The vorticity at which a superconducting disc nucleates in a non-uniform field

The linearized Ginzburg–Landau operator H = (−i∇ − A)² − 6r² acts on the continuum disc r < 1, with ∂ψ/∂r = 0 at r = 1. The field is B = −4 + 8r², plus a line of 0.5 flux quanta at the centre, where ψ vanishes, so A_φ = 0.5/r − 2r + 2r³. Which angular factor e^(imφ) has the lowest level E, and what is E?

Bounds are rounded outwards (lower ones down, upper ones up). Gaps come from the printed numbers.

The enclosed flux is Φ = 0.5 − 2r² + 2r⁴ quanta, and sector m has the potential (m − Φ)²/r² − 6r². Since 0 ≤ Φ ≤ 0.5, any m < 0 or m > 1 has a higher potential everywhere than the nearer of those two, and can't be lowest. Put x = r² and write the radial function as r^|m − 0.5| f(x). For f > 0 obeying the boundary conditions, a sector's lowest level lies within the range of Hf/f (Barta). When its numerator and denominator are expanded in x^j(1 − x)^(n − j), with n the larger degree, Hf/f is a weighted mean of the ratios of their coefficients. Numerical solutions suggest separating the sectors at −1.7.

m = 0: Hf = −4x f″ − 6f′ − (2 + 8x² − 4x³)f, with f′(1) = −(1/4)f(1).
  f = 4 + x − x², f′ = 1 − 2x,
  Hf/f = (−14 + 18x − 30x² + 8x³ + 12x⁴ − 4x⁵)/(4 + x − x²).
The ratios are −14/4 ≈ −3.50, −52/21 ≈ −2.48, −98/43 ≈ −2.28, −114/43 ≈ −2.65, −60/21 ≈ −2.86, −10/4 ≈ −2.50, all below −1.7.

m = 1: Hf = −4x f″ − 6f′ + (2 − 4x − 8x² + 4x³)f, with f′(1) = −(1/4)f(1).
  f = 7 + 4x − 3x², f′ = 4 − 6x,
  Hf/f = (−10 + 40x − 78x² + 8x³ + 40x⁴ − 12x⁵)/(7 + 4x − 3x²).
The ratios are −10/7 ≈ −1.43, −10/39 ≈ −0.26, −18/83 ≈ −0.22, −86/85 ≈ −1.01, −68/42 ≈ −1.62, −12/8 ≈ −1.50, all above −1.7.

So the ground state has m = 0. Polynomials fitted to flatten Hf/f about the numerical energies, checked exactly, for it and for m = 1, which lies about 1.58 higher:
degree | E ≥ | E ≤ | m = 1 level ≥ | ≤ | E's gap/splitting | seconds
3 | −2.80 | −2.47 | −1.26 | −0.82 | 0.21 | 0.01
4 | −2.653 | −2.640 | −1.091 | −1.046 | 0.0082 | 0.009
6 | −2.64680 | −2.64627 | −1.06946 | −1.06849 | 3.4e-4 | 0.02
8 | −2.6465348 | −2.6465313 | −1.068979 | −1.068967 | 2.2e-6 | 0.03

The candidate sectors' lowest levels are about −2.647 (m = 0) and −1.069 (m = 1).

The lowest sector as B is scaled, with the flux line fixed:
factor | m | lower | upper
0.3 | 0 | −2.3643 | −2.3642
0.55 | 0 | −2.4994 | −2.4993
0.85 | 0 | −2.6113 | −2.6112
1 | 0 | −2.6466 | −2.6465
1.1 | 0 | −2.6624 | −2.6623
So E is lower at factor 0.55 than at 0.3, although the field is stronger.